The magnetization curve of the spin-(½, 3/2, ½) Heisenberg ladder with decorated rungs

Each cell n ∈ ℤ has spins aₙ, bₙ and cₙ of lengths ½, 3/2 and ½ (ħ = 1), and

H = H₀ − h Sᶻ_total, with H₀ = Σₙ [aₙ·aₙ₊₁ + cₙ·cₙ₊₁ + 0.25 (aₙ·bₙ + bₙ·cₙ)].

Bound M, the ground state's Sᶻ per cell, for h ≥ 0.

Bounds on energies, M and h are rounded outwards (lower ones down, upper ones up). Widths come from the printed bounds.

Let e(h) be the ground-state energy per cell. At h = 2.4, the translates of

K = a₂·a₃ + c₁·c₂ + 0.25 a₂·b₂ + 0.25 b₂·c₂ − 1.5 aᶻ₂ − 0.9 aᶻ₃ − 2.4 bᶻ₂ − cᶻ₁ − 1.4 cᶻ₂

add up to H. The lowest sectors of K begin at −3.245 for total Sᶻ = ½ (15 states), −5.131 for 3/2 (11), −5.1395 for 5/2 (5) and −5.125 for 7/2 (1). So e(2.4) ≥ −5.140.

Below, L ≤ e comes in the same way from clusters of up to eight spins, with the best added operator that cancels between translates. These are separate certificates, which are not printed, and L(2.4) = −5.1312 improves on the bound from K. A matrix-product state with ⟨H₀⟩ ≤ ε and magnetization m (both rounded safely) gives e ≤ U = ε − hm, rounded up. Reversing all spins shows that M ≥ 0 for h > 0. A ground state at h is a trial state at h′, so (h′ − h)M ≤ U(h) − L(h′), and the best h′ on each side gives the last column. A cluster certificate proves M = 2.5 for h > 2.419.

h | ε | m | U | L | proved M
0 | −1.189 | 0 | −1.189 | −1.257 | within ±0.92
0.2 | −1.0984 | 1.0185 | −1.3021 | −1.372 | 0.22 to 1.60
0.4 | −1 | 1.3697 | −1.5478 | −1.645 | 0.87 to 1.73
0.6 | −0.9397 | 1.4934 | −1.8357 | −1.943 | 1.15 to 1.83
0.8 | −0.8888 | 1.5666 | −2.142 | −2.257 | 1.28 to 1.87
1 | −0.8324 | 1.6294 | −2.4618 | −2.585 | 1.36 to 1.91
1.2 | −0.7643 | 1.6913 | −2.7938 | −2.93 | 1.43 to 1.95
1.4 | −0.6796 | 1.7564 | −3.1385 | −3.292 | 1.49 to 2.00
1.6 | −0.5725 | 1.8276 | −3.4966 | −3.658 | 1.55 to 2.05
1.8 | −0.434 | 1.909 | −3.8702 | −4.025 | 1.61 to 2.11
2 | −0.2466 | 2.0074 | −4.2614 | −4.391 | 1.67 to 2.18
2.2 | 0.0343 | 2.1408 | −4.6754 | −4.757 | 1.74 to 2.28
2.4 | 0.6813 | 2.4196 | −5.1257 | −5.1312 | 1.84 to 2.497
2.6 | 0.875 | 2.5 | −5.625 | −5.625 | 2.5

The trial magnetization rises at every step of this grid until it saturates.

At h = 1.2, the rows 0.4 and 2.4 give (−1.645 + 2.7938)/0.8 ≤ M ≤ (−2.7938 + 5.1312)/1.2. That interval depends on the cluster (a run of sites in the order a₁, b₁, c₁, a₂, …) as follows. The row c₁…a₃ beats the −5.140 of K on the same cluster, because K has only simple weights and no other added operator.

best of up to three clusters of each length, by the sum of both L | L(0.4) | L(2.4) | M(1.2) | width, as a part of saturation | time
c₁…a₃ | −2.138 | −5.1343 | 0.81 to 1.96 | 46% | 0.08 s
a₁…c₂ | −2.121 | −5.1342 | 0.84 to 1.96 | 45% | 0.2 s
a₁…a₃ | −1.882 | −5.1325 | 1.13 to 1.95 | 33% | 1 s
first table (up to 8 spins) | −1.645 | −5.1312 | 1.43 to 1.95 | 21% | 4 s

The rounded table can't prove an exactly flat plateau, but it limits how wide one can be. A state of magnetization M has ⟨H₀⟩ ≥ L + hM for every row of the first table. To be a ground state it must lie at or below every trial energy, which is possible only between the fields listed here for chosen values of M.

M | ⟨H₀⟩ ≥ | lowest h | highest h
1/2 | −1.257 | 0 | (−1 + 1.257)/(1.3697 − 0.5) ≤ 0.30
3/2 | −1.043 | (−1.043 + 1.0984)/(1.5 − 1.0185) ≥ 0.11 | (−0.6796 + 1.043)/(1.7564 − 1.5) ≤ 1.42